Frustrating spins 1/2 on a 10-site fragment of the face-centred cubic lattice

All 10 sites have spin s = 1/2. H = Σ J Sᵢ·Sⱼ over 16 bonds:
J = 1 on 1–3, 1–4, 2–4, 2–8, 3–5, 3–9, 4–5, 6–7, 6–8, 7–9, 7–10, 8–10
J = x on 1–5, 3–7, 4–8, 6–10
As x rises from 0, bound the first point x* at which the ground state's total spin changes.

Bounds are rounded outwards (lower ones down, upper ones up), and the intercepts and slopes of the states' lines are rounded up. Percentages come from the printed bounds.

Write H = A + xB. For x ≤ 0, Lieb–Mattis applies to the sublattices {1,2,5,6,9,10} and {3,4,7,8}, of spins 6×1/2 = 3 and 4×1/2 = 2, so S = 1. Let E be the lowest energy with S = 1, and F that of the other 5 sectors. Certified diagonalization (<0.1 s) gives, at x = 0:
S | multiplets | energy ≥ | slope ⟨B⟩ ≤
0 | 42 | −4.246 | 0.509
1 | 90 | −4.807 | 0.772
2 | 75 | −3.564 | 0.867
3 | 35 | −1.809 | 0.807
4 | 9 | 0.499 | 1.001
The one sector left out has energy ≥ 2.999.

Split B into solvable pieces:
  S₁·S₅ ≥ −(1/2)×(1/2 + 1) = −0.75; likewise S₆·S₁₀
  S₃·S₇ ≥ −(1/2)×(1/2 + 1) = −0.75; likewise S₄·S₈
So B ≥ −2×0.75 − 2×0.75 = −3. By Weyl, F ≥ −4.246 − 3x while E's state at x = 0 gives E ≤ −4.806 + 0.772x, so x* ≥ 0.56/3.772 ≥ 0.148.

E and F are concave, so they lie above their chords and below their states' lines ⟨A⟩ + x⟨B⟩. The spin holds while one of E's lines is under F's chords, and has changed once one of F's lines is under E's chords.
x = 2: E ≥ −6.001 with line 0.001 − 2.999x, and F ≥ −6.001 (S = 0) with line 0.001 − 2.999x.
  −4.806 + 0.772x minus F's chord is −0.56 at 0 and 2.739 at 2, so x* ≥ 2×0.56/3.299 ≥ 0.33.
x = 1: E ≥ −4.182 with line −4.594 + 0.413x, and F ≥ −4.001 (S = 0) with line −3.499 − 0.5x.
  [0, 1] is safe: at worst, at 1, −4.181 < −4.001.
  −4.594 + 0.413x minus F's chord is −0.18 at 1 and 2.233 at 2, so x* ≥ 1 + 1×0.18/2.413 ≥ 1.07.
x = 1.5: E ≥ −4.501 with line 0.001 − 2.999x, and F ≥ −4.501 (S = 0) with line 0.001 − 2.999x.
  −4.594 + 0.413x minus F's chord is −0.18 at 1 and 0.5265 at 1.5, so x* ≥ 1 + 0.5×0.18/0.7065 ≥ 1.12.
x = 1.2: E ≥ −4.112 with line −4.461 + 0.293x, and F ≥ −4.113 (S = 0) with line −3.353 − 0.632x.
  −4.461 + 0.293x minus F's chord is −0.167 at 1 and 0.0036 at 1.2, so x* ≥ 1 + 0.2×0.167/0.1706 ≥ 1.19.
x = 1.1: E ≥ −4.1435 with line −4.533 + 0.3542x, and F ≥ −4.0531 (S = 0) with line −3.4338 − 0.5629x. That moves neither bound at this precision.
x = 1.15: E ≥ −4.1266 with line −4.4986 + 0.3236x, and F ≥ −4.0821 (S = 0) with line −3.3955 − 0.597x. That moves neither bound at this precision.
x = 1.18: E ≥ −4.1172 with line −4.4768 + 0.3049x, and F ≥ −4.1004 (S = 0) with line −3.3706 − 0.6183x.
  −4.4768 + 0.3049x minus F's chord is −0.016618 at 1.18 and 0.00208 at 1.2, so x* ≥ 1.18 + 0.02×0.016618/0.018698 ≥ 1.1977.
  −3.3706 − 0.6183x minus E's chord is 0.017006 at 1.18 and −0.00056 at 1.2, so x* ≤ 1.18 + 0.02×0.017006/0.017566 ≤ 1.1994.

So 1.1977 ≤ x* ≤ 1.1994. The width is 0.14% of the lower end, and Weyl's bound reached 12% of that end. To first order in x, S = 0 would cross at (−4.246 + 4.807)/(0.772 − 0.509) ≈ 2.13. Classical spins start to cant near 0.500. Further diagonalization finds a ground state with S = 0 at x = 1.21; S = 0 or 1 (tied to rounding) at x = 1.5, 2, 3, 5 and 10.